Bounds on the magnetization curve of the spin-1 Heisenberg antiferromagnet on the maple-leaf lattice, J = (1, 1, 1)

Spins 1 sit on the infinite maple-leaf lattice (3⁴.6). Its 2D cell has six sites (A1 to A6), and A4(0,−1) is A4 shifted by (0,−1) cells. Each cell's 15 bonds form three symmetry classes:
class 1, J₁ = 1: A1–A2, A1–A5, A2–A5, A3–A4, A3–A6, A4–A6 (making triangles)
class 2, J₂ = 1: A1–A4(0,−1), A2–A6, A3–A5(−1,0) (making dimers)
class 3, J₃ = 1: A1–A3(1,0), A1–A6(0,−1), A2–A3, A2–A4(0,−1), A4–A5(−1,0), A5–A6 (making hexagons)
H = Σ J Sᵢ·Sⱼ − h Σ Sᶻᵢ counts each bond once, with ħ = 1. Bound the ground-state energy per site e at every h ≥ 0, and the field h* at which all spins become polarized.

Decimal bounds and ranges are rounded outwards (lower ends down, upper ends up), and the cone's coefficient of sin²θ up. Gaps come from the rounded bounds.

Let c₁, c₂, c₃ be the mean of ⟨S·S⟩ over each class, and m that of ⟨Sᶻ⟩. Then e = c₁ + (1/2)c₂ + c₃ − hm. A piece with total spin T has Tᶻ ≤ T, so any rising line under its levels, plotted against T, is an operator inequality in Tᶻ. Averaged over the piece's symmetry copies, it holds for these means in any state. S₁, S₂, … are a piece's spins as listed, and a sum of spins shares its letter with its quantum number.

The bond A1–A2 has levels −2, −1, 1 at T = 0, 1, 2, so c₁ ≥ max[−2, 2m − 2, 4m − 3].
The bond A1–A4(0,−1) likewise gives c₂ ≥ max[−2, 2m − 2, 4m − 3].
The bond A1–A3(1,0) likewise gives c₃ ≥ max[−2, 2m − 2, 4m − 3].
(a) On the triangle {A1, A5, A3(1,0)}, T = S₁+S₂+S₃ gives S₁·S₂ + S₁·S₃ + S₂·S₃ = (1/2)T(T+1) − 3. Its lowest level for each T is −3, −2, 0, 3 at T = 0, 1, 2, 3, and Tᶻ averages to 3m. So
  c₁ + c₂ + c₃ ≥ max[−3, 3m − 3, 6m − 4, 9m − 6].
(b) The triangle {A1, A2, A5} has the levels of (a), and Tᶻ averages to 3m. So
  3c₁ ≥ max[−3, 3m − 3, 6m − 4, 9m − 6].
(c) On the 5-site piece {A1, A3(1,0), A4(0,−1), A2, A6(0,−1)}, K = S₄+S₅, L = S₃+K, M = S₂+L and T = S₁+M give 2S₁·M + S₃·K = T(T+1) − M(M+1) + (1/2)L(L+1) − (1/2)K(K+1) − 3. Its lowest level for each T is −7, −9, −9, −8, 0, 10 at T = 0, 1, 2, 3, 4, 5, and Tᶻ averages to 5m. So
  3c₁ + 2c₂ + 5c₃ ≥ max[−9, 5m − 11, 40m − 32, 50m − 40].

Minimizing e under these, with c₁ ≤ 1, c₂ ≤ 1, c₃ ≤ 1 and |m| ≤ 1, gives a broken line:
h | optimal c₁, c₂, c₃ | optimal m | e ≥
0 to 5/6 | −1, −4/3, −2/3 | 0 | −7/3
5/6 to 3 | −9/13, 0, −18/13 | 4/13 | −27/13 − (4/13)h
3 to 5 | −2/3, 0, −4/3 | 1/3 | −2 − (1/3)h
5 to 6 | −1/3, 1/3, −1 | 1/2 | −7/6 − (1/2)h
6 to 8 | 0, 1/3, −1/3 | 2/3 | −1/6 − (2/3)h
above 8 | 1, 1, 1 | 1 | 5/2 − h
As e is concave in h, and its slope is at least −1, only the corners need proof, each by a positive combination of the inequalities. For example:
  h = 0: e = (1/6)(c₁ + c₂ + c₃) + (1/3)c₁ + (1/6)(3c₁ + 2c₂ + 5c₃) ≥ −1/2 − 1/3 − 3/2 = −7/3
  h = 5: e = (1/2)(c₃ − 2m) + (1/2)(c₁ + c₂ + c₃ − 6m) + (1/2)(c₁ − 2m) ≥ −1 − 2 − 2/3 = −11/3
  h = 8: e = (1/2)(c₃ − 4m) + (1/2)(c₁ + c₂ + c₃ − 9m) + (1/2)(c₁ − 3m) ≥ −3/2 − 3 − 1 = −11/2

Trial states give upper bounds. In the cone state the spins have azimuth 0° at A1, 120° at A2, 270° at A3, 150° at A4, 240° at A5, 30° at A6, advancing by 240° and 240° per cell along the axes, and one polar angle θ. So e ≤ −1.366 sin²θ + (5/2) cos²θ − h cos θ, which is least at cos θ ≈ 0.1293 h, up to 1.
State 1 has all spins up: c₁ = 1, c₂ = 1, c₃ = 1 and m = 1, so e ≤ 5/2 − h.

The pieces are added one at a time below. Gaps are relative to 1.366, the size of the trial energy at h = 0. The last column is what the inequalities allow once e is at most the trial energy, before that is rounded.
h | e ≥ from bonds | with (a) | with (b) | with (c) | e ≤ | gap | m over its saturated value
0 | −5.000 | −3.500 | −3.000 | −2.334 | −1.366 (cone) | 71% | ≤ 0.47
2 | −5.000 | −3.500 | −3.000 | −2.693 | −1.624 (cone) | 78% | ≤ 0.64
4 | −5.000 | −3.667 | −3.334 | −3.334 | −2.400 (cone) | 68% | 0.02 to 0.78
6 | −5.500 | −4.500 | −4.167 | −4.167 | −3.693 (cone) | 35% | 0.26 to 0.91

Above h = 8 the lower bound equals the polarized state's energy, so h* ≤ 8. The cone is lower than that state up to h = 7.732. So 7.732 ≤ h* ≤ 8.000.